12 repelling beads joined by 11 springs into a tree

Classical beads a to l move in three dimensions. Each of the springs ab, bc, bk, bl, cd, de, dg, dh, di, dj, ef has the energy r²/2, and each of the 66 pairs of beads adds 1/r², r being their distance. Springs can cross. Enclose the lowest energy E₀.

Bounds are rounded outwards (lower ones down, upper ones up), the best c down, and energies in other dimensions up. Unless stated otherwise, gaps come from the printed bounds.

For any w > 0, 1/r² ≥ m(w) − wr²/2 with m = √(2w), and equality at w = 2/r⁴. Giving each pair a weight w leaves Σ m(w) plus a quadratic form in the positions, with the matrix Ω = L − L(w), where L is the springs' graph Laplacian and L(w) that of the weights. So Ω ⪰ 0 proves E₀ ≥ Σ m(w).

Equal weights. The degrees are 1, 4, 2, 6, 2, 1, 1, 1, 1, 1, 1, 1, and det(λ − L) = λ(λ − 1)⁵(λ⁶ − 17λ⁵ + 102λ⁴ − 264λ³ + 293λ² − 115λ + 12). Its lowest nonzero root, 0.16214, must cover the eigenvalue 12w of L(w), so w = 0.01351 (rounded down) and E₀ ≥ 10.84.

Paths. There are 11, 23, 13, 16, 3 pairs at graph distances D = 1, 2, 3, 4, 5. Try w = c/D⁴. By Cauchy–Schwarz a pair's r² is at most D times the sum of r² along a shortest path, so it loads each spring there by c/D³, shared equally among such paths. The loads, divided by c, are
cd: 1 + 6/8 + 9/27 + 16/64 + 3/125 = 2.3573
bc: 1 + 4/8 + 8/27 + 16/64 + 3/125 = 2.0703
de: 1 + 6/8 + 6/27 + 4/64 + 3/125 = 2.0587
dg dh di dj: 1 + 5/8 + 2/27 + 3/64 = 1.7459
ab bk bl: 1 + 3/8 + 1/27 + 5/64 + 1/125 = 1.4982
ef: 1 + 1/8 + 5/27 + 1/64 + 3/125 = 1.3498
Loads up to 1 keep Ω ⪰ 0, so c ≈ 0.4242. The unrounded c gives m ≈ 0.9211, 0.2303, 0.1023, 0.0576, 0.0368 and E₀ ≥ 17.79. Testing Ω directly allows c = 0.5506, for 20.26.

Free weights. E is convex in the Gram matrix of the beads, so its minimum in 11 dimensions is easy to find, and its unrounded distances give the best w, here rounded down.
pairs | D | r | w | m | r in 3D
ab bk bl | 1 | 1.353 | 0.596 | 1.0918 | 1.35
bc | 1 | 1.538 | 0.357 | 0.8450 | 1.55
cd | 1 | 1.655 | 0.266 | 0.7294 | 1.69
de | 1 | 1.551 | 0.345 | 0.8307 | 1.59
dg dh di dj | 1 | 1.433 | 0.474 | 0.9737 | 1.43
ef | 1 | 1.286 | 0.731 | 1.2091 | 1.29
ac ck cl | 2 | 2.470 | 0.0537 | 0.3277 | 2.48
ak al kl | 2 | 2.085 | 0.105 | 0.4583 | 2.08
bd | 2 | 3.193 | 0.0192 | 0.1960 | 3.24
ce | 2 | 2.687 | 0.0383 | 0.2768 | 3.28
cg ch ci cj | 2 | 2.425 | 0.0578 | 0.3400 | 2.26
df | 2 | 2.836 | 0.0309 | 0.2486 | 2.88
eg eh ei ej | 2 | 2.280 | 0.074 | 0.3847 | 2.10
gh gi gj hi hj ij | 2 | 2.180 | 0.0885 | 0.4207 | 2.02–2.86
ad dk dl | 3 | 3.997 | 0.00783 | 0.1251 | 4.05
be | 3 | 4.089 | 0.00715 | 0.1196 | 4.83
bg bh bi bj | 3 | 3.783 | 0.00976 | 0.1397 | 3.59
cf | 3 | 3.848 | 0.00912 | 0.1351 | 4.57
fg fh fi fj | 3 | 3.373 | 0.0154 | 0.1755 | 3.17
ae ek el | 4 | 4.830 | 0.00367 | 0.0857 | 5.58–5.59
ag ah ai aj gk gl hk hl ik il jk jl | 4 | 4.526 | 0.00476 | 0.0976 | 3.94–4.71
bf | 4 | 5.119 | 0.00291 | 0.0763 | 6.12
af fk fl | 5 | 5.795 | 0.00177 | 0.0595 | 6.85
Ω has the diagonal 0.108, 1.787, 0.937, 3.419, 0.572, 0.159, 0.089, 0.089, 0.089, 0.089, 0.108, 0.108, and exact elimination finds only the positive pivots 0.108, 0.275, 0.201, 1.24, 0.397, 0.0005, 0.0006, 0.0005, 0.0005, 0.0003, 0.001. So E₀ ≥ 22.86. Weights of 14 digits (0.01 s) give 22.87, and with the best of 150 descents in 3D,
22.87 ≤ E₀ ≤ 23.15.

Relative to the upper bound, the gap is 53% with equal weights, 23% with paths, 12% with the best c and 1.2% with free weights. The relaxed optimum spans 7 dimensions (numerically), with Σx² = 45.6, 7.68, 2.38, 2.38, 2.38, 2.17, 2.17 along its principal axes. The trial has Σx² = 57.3, 6.25, 6.25. Of the gap, from unrounded values, 0.3% is the quadratic form Ω, and the tangents lose 99.7%, led by the rows of gh (54.1%), ce (8.3%) and eg (7.7%). The best energies found in 1D (35.90) and in 2D (24.37) obey the same bound.